A Schur complement for hard-core bosons on a graph of five sites and six bonds

The bonds ⟨ij⟩ are 1–2, 1–3, 2–3, 2–4, 3–4, 4–5. N bosons, at most one to a site, have H = Σ [V nᵢnⱼ − t(bᵢ†bⱼ + bⱼ†bᵢ)]. Enclose the lowest eigenvalue E₀ for
  (a) N = 2; t = 1; V = 3
  (b) N = 2; t = 2 on 1–2, 1–3 and 1 elsewhere; V = 3 on 1–2, 1–3, 6 on 2–3, 4–5 and −2 elsewhere
  (c) N = 2; t = 1; V = 2 on 4–5, −1 on 1–2, 1–3 and 1 elsewhere

Bounds, including intermediate ones, are rounded outwards (lower ones down, upper ones up). Percentages come from the rounded numbers as printed.

(a) No off-diagonal element is positive, so by Perron–Frobenius some ground state is nonnegative and has every symmetry. Up to the site permutation (2 3), the amplitudes (with their weights) are ψ₁ on 11000 (2), ψ₂ on 10010 (1), ψ₃ on 10001 (1), ψ₄ on 01100 (1), ψ₅ on 01010 (2), ψ₆ on 01001 (2), ψ₇ on 00011 (1). The weight w counts the configurations that share an amplitude. H is symmetric for the squared norm Σ wψ², and ⟨H⟩ = Σ wψ(Hψ)/Σ wψ². On the amplitudes, H acts as
  (Hψ)₁ = 2ψ₁ − ψ₂ − ψ₄
  (Hψ)₂ = −2ψ₁ − ψ₃ − 2ψ₅
  (Hψ)₃ = −ψ₂ − 2ψ₆
  (Hψ)₄ = −2ψ₁ + 3ψ₄ − 2ψ₅
  (Hψ)₅ = −ψ₂ − ψ₄ + 2ψ₅ − ψ₆
  (Hψ)₆ = −ψ₃ − ψ₅ − ψ₆ − ψ₇
  (Hψ)₇ = −2ψ₆ + 3ψ₇

Single out ψ₆, which has the lowest diagonal entry. Call its index a, and write Hₐₖ for the coefficient of ψₖ in (Hψ)ₐ. The block Q of the other amplitudes has no positive off-diagonal element. So for any positive vector u, it exceeds the diagonal matrix of the ratios dₖ = (Qu)ₖ/uₖ by a sum of squares. Eliminating those amplitudes then proves H ≥ E, if E is below every dₖ and Σₖ HₐₖHₖₐ/(dₖ − E) ≤ Hₐₐ − E. With u = (9, 33, 40, 9, 17, 14) the ratios are −8/3, −92/33, −33/40, −25/9, −8/17, 3, and E = −2.8 passes:
  2/(−33/40 + 2.8) + 1/(−8/17 + 2.8) + 2/(3 + 2.8) ≤ 1.7868 ≤ −1 + 2.8 = 1.8.

For an upper bound, ψ = (3, 10, 12, 3, 5, 12, 4) has Hψ = (−7, −28, −34, −7, −15, −33, −12) and ⟨H⟩ = (−42 − 280 − 408 − 21 − 150 − 792 − 48)/(18 + 100 + 144 + 9 + 50 + 288 + 16) = −2.7856. Second-order perturbation theory, Hₐₐ − Σₖ HₐₖHₖₐ/(Hₖₖ − Hₐₐ), gives −1 − 2 − 1/3 − 1/2 ≈ −3.833, provably too low.

Hence −2.8 ≤ E₀ ≤ −2.7856, a gap of 0.52% of the trial energy's depth below the best unsymmetrized configuration (at 0). Numerically (uncertified) E₀ ≈ −2.7887, so the lower bound has 78% of the slack.

(b) Now
  (Hψ)₁ = 2ψ₁ − ψ₂ − 2ψ₄
  (Hψ)₂ = −2ψ₁ − ψ₃ − 4ψ₅
  (Hψ)₃ = −ψ₂ − 4ψ₆
  (Hψ)₄ = −4ψ₁ + 6ψ₄ − 2ψ₅
  (Hψ)₅ = −2ψ₂ − ψ₄ − 3ψ₅ − ψ₆
  (Hψ)₆ = −2ψ₃ − ψ₅ − ψ₆ − ψ₇
  (Hψ)₇ = −2ψ₆ + 6ψ₇

Single out ψ₅. With u = (1, …, 1) the ratios are −1, −3, −5, 2, −4, 4, and E = −6.28 passes:
  8/(−3 + 6.28) + 2/(2 + 6.28) + 1/(−4 + 6.28) ≤ 3.1192 ≤ −3 + 6.28 = 3.28.

With u = (7, 33, 20, 9, 18, 4) the ratios are −37/7, −34/33, −21/4, 26/9, −31/9, −3, and E = −5.51 passes:
  8/(−34/33 + 5.51) + 2/(26/9 + 5.51) + 1/(−31/9 + 5.51) ≤ 2.5081 ≤ −3 + 5.51 = 2.51.

For an upper bound, ψ = (3, 14, 8, 4, 16, 7, 1) has Hψ = (−16, −78, −42, −20, −87, −40, −8) and ⟨H⟩ = (−96 − 1092 − 336 − 80 − 2784 − 560 − 8)/(18 + 196 + 64 + 16 + 512 + 98 + 1) = −4956/905 ≤ −5.4762. Second-order perturbation theory gives −3 − 8/3 − 2/9 − 1/2 ≈ −6.389, provably too low.

Hence −5.51 ≤ E₀ ≤ −5.4762, a gap of 0.97% of the trial energy's depth below the best unsymmetrized configuration (at −2). Numerically E₀ ≈ −5.4794, so the lower bound has 91% of the slack.

(c) Now
  (Hψ)₁ = −2ψ₁ − ψ₂ − ψ₄
  (Hψ)₂ = −2ψ₁ − ψ₃ − 2ψ₅
  (Hψ)₃ = −ψ₂ − 2ψ₆
  (Hψ)₄ = −2ψ₁ + ψ₄ − 2ψ₅
  (Hψ)₅ = −ψ₂ − ψ₄ − ψ₆
  (Hψ)₆ = −ψ₃ − ψ₅ − ψ₆ − ψ₇
  (Hψ)₇ = −2ψ₆ + 2ψ₇

Single out ψ₁. With u = (39, 21, 26, 23, 19, 7) the ratios are −67/39, −11/3, −10/13, −84/23, −70/19, −24/7, and E = −3.7 passes:
  2/(−67/39 + 3.7) + 2/(−10/13 + 3.7) ≤ 1.6915 ≤ −2 + 3.7 = 1.7.

For an upper bound, ψ = (10, 10, 5, 7, 6, 5, 2) has Hψ = (−37, −37, −20, −25, −22, −18, −6) and ⟨H⟩ = (−740 − 370 − 100 − 175 − 264 − 180 − 12)/(200 + 100 + 25 + 49 + 72 + 50 + 4) = −3.682. Second-order perturbation theory gives −2 − 1 − 2/3 ≈ −3.667, provably too high.

Hence −3.7 ≤ E₀ ≤ −3.682, a gap of 0.67% of the trial energy's depth below the best unsymmetrized configuration (at −1). Numerically E₀ ≈ −3.6847, so the lower bound has 85% of the slack.